Two-dimensional H in an anisotropic trap, odd in x: finding a lower bound with a short, complete proof

An electron moves in the xz plane at distance r from a charge 1 fixed at the origin, and at distance ρ from the z axis. A harmonic trap centred on the origin has frequency 0.8 along z and 3 across. E is the lowest level that is odd in x. In atomic units
  H = −∇²/2 + V, with V = −1/r + 9ρ²/2 + 8z²/25.
A large variational calculation gives a computed E, which guides the searches but is not used in the proofs. The task is to prove a lower bound without a basis set, and to find an upper bound.

The configurations are 0 ≤ ρ ≤ r, and V = −1/r + 8r²/25 + 209ρ²/50. The lowest state is unique and has no nodes beyond those that its symmetry forces, so it is χ times a function of r and ρ², where χ = x. As ∇²χ = 0, ∇²(χf) = χΔf, where Δf = ∇²f + 2∇χ·∇f/χ. Then, off the axis,
  |∇r|² = 1, |∇ρ|² = 1, ∇r·∇ρ = ρ/r, Δr = 3/r, Δρ = 2/ρ.

The local energy of φ = χ exp(−S) is
  W = Hφ/φ = V + ΔS/2 − |∇S|²/2.
For any state ψ of this form, integration by parts gives ⟨ψ|H − W|ψ⟩ = ∫|∇ψ − ψ∇φ/φ|²/2 ≥ 0, so E ≥ inf W (Barta's inequality). Here S must be finite inside the region. It may have cusps, but no kink across a line, which would add a delta function to W. To be checked by hand, the proof must be short, so allow at most 25 terms in the numerator of W minus a constant, as one fraction in r and ρ. Limits are for ε → 0⁺. Proved bounds are rounded outwards.

A beam search adds simple terms to S one at a time, within that limit, with constants sized from the variational calculation. At each step it keeps up to three forms of S, judged by their gap to the computed E and the length of the numerator, and in all it tries about 250. The steps below retrace the winning form, and show in hindsight that all but the last fall short of the final bound. Each new term is compared with others that are picked afterwards, from those that do clearly worse, or from the best few of those that are too long for the search.

Start with S = αr, for which
  W = (3α − 2)/(2r) − α²/2 + 8r²/25 + 209ρ²/50.
A search over simple configurations finds one that bounds inf W from above.
  At r = 1, ρ = 0 (along the axis), W is W₁ = −α²/2 + 3α/2 − 17/25.
So inf W ≤ W₁ = 89/200 − (2α − 3)²/8. Whatever the coefficients, that is at most 0.5.

Some candidates for a term βf, with all the coefficients optimized (computed):
  f | terms in the numerator | best β | inf W
  ρ²/r | 7 | 0.72 | 1.8
  ρ²/(r(2 + r)) | 19 | 1.9 | 1.4
  ρ⁶/r⁵ | 9 | no gain (meaning under about 1% of what is left to gain)
  ρ⁴/(r³(1 + r)) | 26 | no gain
  ρ⁴/r³ | 9 | no gain
  ρ² | 5 | 0.88 | 3.0
  r(r² − ρ²)/(0.5 + r) | 16 | −0.40 | 0.8
  (r² − ρ²)²/(0.5 + r)² | 28 | −0.40 | 1.2
Another candidate within the limit, rρ²/(0.5 + r), does better at this step. But the winning form has f = ρ², for which Δf = 6, so that S = αr + βρ² and
  W = (3α − 2)/(2r) + 3β − α²/2 − 2αβρ²/r + 8r²/25 + (209 − 100β²)ρ²/50.
A search over simple configurations finds a few that bound inf W from above.
  At r = 0.75, ρ = 0.75 (perpendicular to the axis), W is W₁ = −α²/2 − 3αβ/2 − 9β²/8 + 2α + 3β + 115/96.
  At r = 0.5, ρ = 0 (along the axis), W is W₂ = −α²/2 + 3α + 3β − 48/25.
So inf W ≤ 4W₁/5 + W₂/5 = −α²/2 − 6αβ/5 − 9β²/10 + 11α/5 + 3β + 1723/3000 = 9523/3000 − (5α + 6β − 11)²/50 − 9(β − 1)²/50. Whatever the coefficients, that is at most 3.18.

Some candidates for a term γf, with all the coefficients optimized (computed):
  f | terms in the numerator | best γ | inf W
  (r² − ρ²)²/r² | 12 | no gain
  ρ⁴/(2 + r²) | 34 | 0.36 | 3.19
  r² | 6 | 0.34 | 3.36
  ρ⁶/r⁵ | 12 | −0.040 | 3.14
  ρ²/r | 9 | −0.14 | 3.21
Another candidate within the limit, (r² − ρ²)/(2 + r), does better at this step. But the winning form has f = r², for which Δf = 8, so that S = αr + βρ² + γr² and
  W = (3α − 2)/(2r) + 3β + 4γ + 8r²/25 + (209 − 100β²)ρ²/50 − (α + 2γr)²/2 − 2βρ²(α + 2γr)/r.
A search over simple configurations finds a few that bound inf W from above.
  At r = ε, ρ = ε (at the origin, perpendicular to the axis), εW tends to C₁ = 3α/2 − 1, which must not be negative.
  At r = 0.75, ρ = 0.75 (perpendicular to the axis), W is W₁ = −α²/2 − 3αβ/2 − 3αγ/2 − 9β²/8 − 9βγ/4 − 9γ²/8 + 2α + 3β + 4γ + 115/96.
  At r = 2, ρ = 0 (along the axis), W is W₂ = −α²/2 − 4αγ − 8γ² + 3α/4 + 3β + 4γ + 39/50.
So inf W ≤ 5W₁/6 + W₂/6 + 11C₁/36 = −α²/2 − 5αβ/4 − 23αγ/12 − 15β²/16 − 15βγ/8 − 109γ²/48 + 9α/4 + 3β + 4γ + 3949/4800 = 16369/4800 − (12α + 15β + 23γ − 27)²/288 − (15β − 25γ − 9)²/1440. Whatever the coefficients, that is at most 3.42.

Some candidates for a term δf, with all the coefficients optimized (computed):
  f | terms in the numerator | best δ | inf W
  ρ²/(1 + r) | 17 | −0.39 | 3.508
  ln(0.5 + r²) | 14 | −0.077 | 3.379
  (r² − ρ²)²/(1 + r)² | 30 | −0.16 | 3.456
Another candidate within the limit, ρ²/(2 + r)², does better at this step. But the winning form has f = ρ²/(1 + r), for which Δf = 6/(1 + r) − 7ρ²/(r(1 + r)²) + 2ρ²/(1 + r)³, so that S = αr + βρ² + γr² + δρ²/(1 + r).
The optimum has α ≈ 0.687, β ≈ 1.11, γ ≈ 0.336 and δ ≈ −0.393. To leave room to round the coefficients, aim for E ≥ 3.504. No short proof of that is found, nor of E ≥ 3.5, so settle for E ≥ 3.48.

Round the coefficients to fractions one at a time, optimizing the rest again. Repeat with larger denominators, and keep the shortest proof found. With S = 7r/10 + 67ρ²/60 + r²/3 − 2ρ²/(5(1 + r)),
  ∂S/∂r = 7/10 + 2r/3 + 2ρ²/(5(1 + r)²) = (21 + 62r + 61r² + 12ρ² + 20r³)/(30(1 + r)²)
  ∂S/∂ρ = 67ρ/30 − 4ρ/(5(1 + r)) = ρ(43 + 67r)/(30(1 + r))
  ΔS = 21/(10r) + 281/30 − 12/(5(1 + r)) + 14ρ²/(5r(1 + r)²) − 4ρ²/(5(1 + r)³)
Multiply W − 3.48 by D = 1800r(1 + r)⁴, which is positive, one part at a time:
  D(V − 3.48) = −1800 − 13464r − 35856r² − 44208r³ + 7524rρ² − 24552r⁴ + 30096r²ρ² − 2808r⁵ + 45144r³ρ² + 2304r⁶ + 30096r⁴ρ² + 576r⁷ + 7524r⁵ρ²
  DΔS/2 = 1890 + 13830r + 38580r² + 2520ρ² + 51660r³ + 4320rρ² + 33450r⁴ + 1800r²ρ² + 8430r⁵
  D|∇S|²/2 = r(21 + 62r + 61r² + 12ρ² + 20r³)² + 2ρ²(1 + r)(21 + 62r + 61r² + 12ρ² + 20r³)(43 + 67r) + rρ²(1 + r)²(43 + 67r)²
    = 441r + 2604r² + 1806ρ² + 6406r³ + 12305rρ² + 8404r⁴ + 32648r²ρ² + 1032ρ⁴ + 6201r⁵ + 42774r³ρ² + 2784rρ⁴ + 2440r⁶ + 27794r⁴ρ² + 1608r²ρ⁴ + 400r⁷ + 7169r⁵ρ²
  N = D(W − 3.48) = 90 − 75r + 120r² + 714ρ² + 1046r³ − 461rρ² + 494r⁴ − 752r²ρ² − 1032ρ⁴ − 579r⁵ + 2370r³ρ² − 2784rρ⁴ − 136r⁶ + 2302r⁴ρ² − 1608r²ρ⁴ + 176r⁷ + 355r⁵ρ²
W is lowest near r = 1, ρ = 1, so try simple squares, including some that are small there, along with factors that can't be negative in any configuration, and choose among them by linear programming:
  N = (3 − 2r)²(7 + 12rρ² + 50r⁴ + 28r⁵ + 10rρ⁴) + 800ρ²(1 − r²)² + 13r³(6 − 7ρ²)²/2 + 60r³(2 − r²)² + (86 + 569r + 40r² + 1032ρ² + 6r³ + 2874rρ² + 1488r²ρ² + 4r⁵ + 359r³ρ²)(r² − ρ²) + 27 + 9r + 6r² + 3r³ + 4r⁴ + 3r⁵ + 14r⁴ρ² + r³ρ⁴/2
In the final forms, every term is a product of squares and of factors that are nonnegative in the allowed ranges, so W ≥ 3.48 everywhere, and E ≥ 3.48.

For an upper bound, try ψ = χP exp(−S), with S = αr and P a polynomial. With the parameters optimized (computed), a constant polynomial gives 4.2020. Add up to three more terms, one at a time, for as long as each closes at least 5% of the gap to the computed E and leaves the working short.
For the first of them, eight candidates are tried. The best, and a few of those that do clearly worse, would give:
  r² − ρ²: 4.0659
  r⁴: 4.0876
  r²: 3.7713
Keep r².
The other seven are tried for the next term, and are listed in the same way:
  r³: 3.7570
  ρ²: 3.7043
  rρ²: 3.5870
  r² − ρ²: 3.7043
Keep rρ².
The other six are tried for the next term, and are listed in the same way:
  r⁴: 3.5820
  r: 3.5869
  ρ⁴: 3.5654
  r² − ρ²: 3.5861
Keep ρ⁴.

Take S = 7r/2 and P = 4 + 30r² − 27rρ² + 6ρ⁴. By the variational principle E ≤ ⟨WP² + |∇P|²/2⟩/⟨P²⟩, where ⟨X⟩ is the mean of X with weight |χ|² exp(−2S). Here
  W = V + ΔS/2 − |∇S|²/2 = 17/(4r) − 49/8 + 8r²/25 + 209ρ²/50
  P² = 16 + 240r² − 216rρ² + 900r⁴ + 48ρ⁴ − 1620r³ρ² + 1089r²ρ⁴ − 324rρ⁶ + 36ρ⁸
  |∇P|²/2 = 1800r² − 4860rρ² + 1458r²ρ² + 6525ρ⁴/2 − 1296rρ⁴ − 648ρ⁶/r + 288ρ⁶
Averaged over directions with weight |χ|², ρ² → 3r²/4, ρ⁴ → 5r⁴/8, ρ⁶ → 35r⁶/64, ρ⁸ → 63r⁸/128 and ρ¹⁰ → 231r¹⁰/512. The radial integral has the weight r³, with r from 0 to ∞. Every integrand is then a polynomial times an exponential, and ∫rⁿ exp(−kr) = n!/kⁿ⁺¹.
With the exact means, ⟨P²⟩ ≈ 137.063 and ⟨WP² + |∇P|²/2⟩ ≈ 488.901, which proves E ≤ 3.5670.

Together, 3.48 ≤ E ≤ 3.5670, a window of 0.087.